Free energy of a spin-1/2 Heisenberg cluster of seven sites

Quantum spins a, b, c, d, e, f, g of size 1/2 have H = ΣJ S·S′ = a·b + a·d + a·f + a·g + 2 (b·c + b·e + c·d + c·f + d·e + e·f). With ħ and Boltzmann's constant 1, bound F = −T ln Z at T = 2.

Bounds are rounded outwards (lower ones down, upper ones up), and the gaps between them come from the printed numbers.

There are 2⁷ = 128 states. With X = S(S + 1) = 3/4, the means mₙ of Hⁿ over them are m₁ = 0, m₂ = ΣJ²XX′/3 = (4×(3/4)² + 6×4×(3/4)²)/3 = 21/4 and, with no triangles, m₃ = −ΣJ³XX′/6 = −(4×(3/4)² + 6×8×(3/4)²)/6 = −39/8. Exact integer traces give the next ones as 2697/32, −435/2, 269313/128, −278859/32.

Adding angular momenta, a·(b + d + f + g) ≥ −3/2, 2 c·(b + d + f) ≥ −5/2 and 2 e·(b + d + f) ≥ −5/2, so H ≥ −13/2. Parallel spins give the ceiling 4.

Z/128 is the mean over the spectrum of φ(x) = exp(−(1/2)x), whose derivatives alternate in sign. A Gauss, Radau or Lobatto rule replaces the spectrum by a few weighted nodes with the same first K moments. It fixes none, one or both of those two ends as nodes, and the others are the roots of an orthogonal polynomial. By Hermite's remainder it overestimates Z if it has a node at −13/2, and otherwise underestimates it.
K = 2: Radau gives (21/190) φ(−13/2) + (169/190) φ(21/26) ≈ 2.851 + 0.594, so F ≥ −12.178.
   Radau gives (64/85) φ(−21/16) + (21/85) φ(4) ≈ 1.4513 + 0.0334, so F ≤ −10.494.
K = 3: Lobatto gives (405/7091) φ(−13/2) + 0.7732 φ(−33/83) + (867/5110) φ(4) ≈ 1.473 + 0.943 + 0.023, so F ≥ −11.488.
   Gauss, from the roots of 28x² + 26x − 147, gives 0.400703 φ(−2.80214) + 0.59930 φ(1.8736) ≈ 1.6267 + 0.2349, so F ≤ −10.946.
K = 4: Radau, from the roots of 2312x² − 2678x − 8241, gives 0.03647 φ(−13/2) + 0.5630 φ(−1.396) + 0.4005 φ(2.554) ≈ 0.941 + 1.131 + 0.112, so F ≥ −11.267.
   Radau, from the roots of 360x² + 1324x − 591, gives 0.1894 φ(−4.080) + 0.6865 φ(0.4024) + 0.1241 φ(4) ≈ 1.4566 + 0.5614 + 0.0168, so F ≤ −11.124.
K = 5: Lobatto, from the roots of 20616x² + 31820x − 51339, gives 0.0250238 φ(−13/2) + 0.314918 φ(−2.5284) + 0.557645 φ(0.98492) + 0.102413 φ(4) ≈ 0.645 + 1.115 + 0.341 + 0.014, so F ≥ −11.203.
   Gauss, from the roots of 10392x³ + 22628x² − 145817x − 68136, gives 0.112834 φ(−4.81083) + 0.6213 φ(−0.4430) + 0.2659 φ(3.076) ≈ 1.251 + 0.775 + 0.057, so F ≤ −11.171.
K = 6: Radau, from the roots of x³ − 0.727646x² − 10.6667x + 3.79846, gives 0.021085 φ(−13/2) + 0.22123 φ(−3.1036) + 0.5796 φ(0.3517) + 0.1781 φ(3.479) ≈ 0.5438 + 1.0442 + 0.4861 + 0.0313, so F ≥ −11.194.
   Radau, from the roots of x³ + 5.854909x² − 0.5067598x − 12.59375, gives 0.059527 φ(−5.5355) + 0.39291 φ(−1.6765) + 0.4548 φ(1.357) + 0.09276 φ(4) ≈ 0.9478 + 0.9085 + 0.2308 + 0.0126, so F ≤ −11.187.

Twenty traces took <0.01 s. Gaps are relative to −T ln 128 − F, which is 1.49 at the last row's midpoint.
K | F ≥ | F ≤ | gap
6 | −11.1931 | −11.1876 | 0.37%
7 | −11.19029 | −11.18942 | 0.058%
8 | −11.18994 | −11.18981 | 0.0087%
9 | −11.189899 | −11.189883 | 0.0011%
10 | −11.1898937 | −11.1898919 | 0.00012%
11 | −11.18989298 | −11.18989278 | 1.3×10⁻⁵%
For the lower bound at K = 6, the bond-by-bond floor −12 gives −11.2179, and the floor −6.41 from a certified diagonalization gives −11.1927.

The susceptibility has χT = tr M²e^(−H/T)/Z, with M = ΣSᶻ. The same rules bound that trace, on the spectrum weighted by M², and it is divided by the opposite bound on Z. The mean of M² over all states is ΣX/3 = 7/4, that of M²H is (2/9)ΣJXX′ = 2, and higher powers of H give 173/16, 691/32, 18391/128, 16853/64. With K = 12:
T | F ≥ | F ≤ | χT ≥ | χT ≤
8 | −39.158 | −39.157 | 1.512 | 1.513
4 | −20.115 | −20.114 | 1.302 | 1.303
2 | −11.190 | −11.189 | 0.956 | 0.957
1 | −7.756 | −7.755 | 0.547 | 0.548
1/2 | −6.827 | −6.823 | 0.305 | 0.311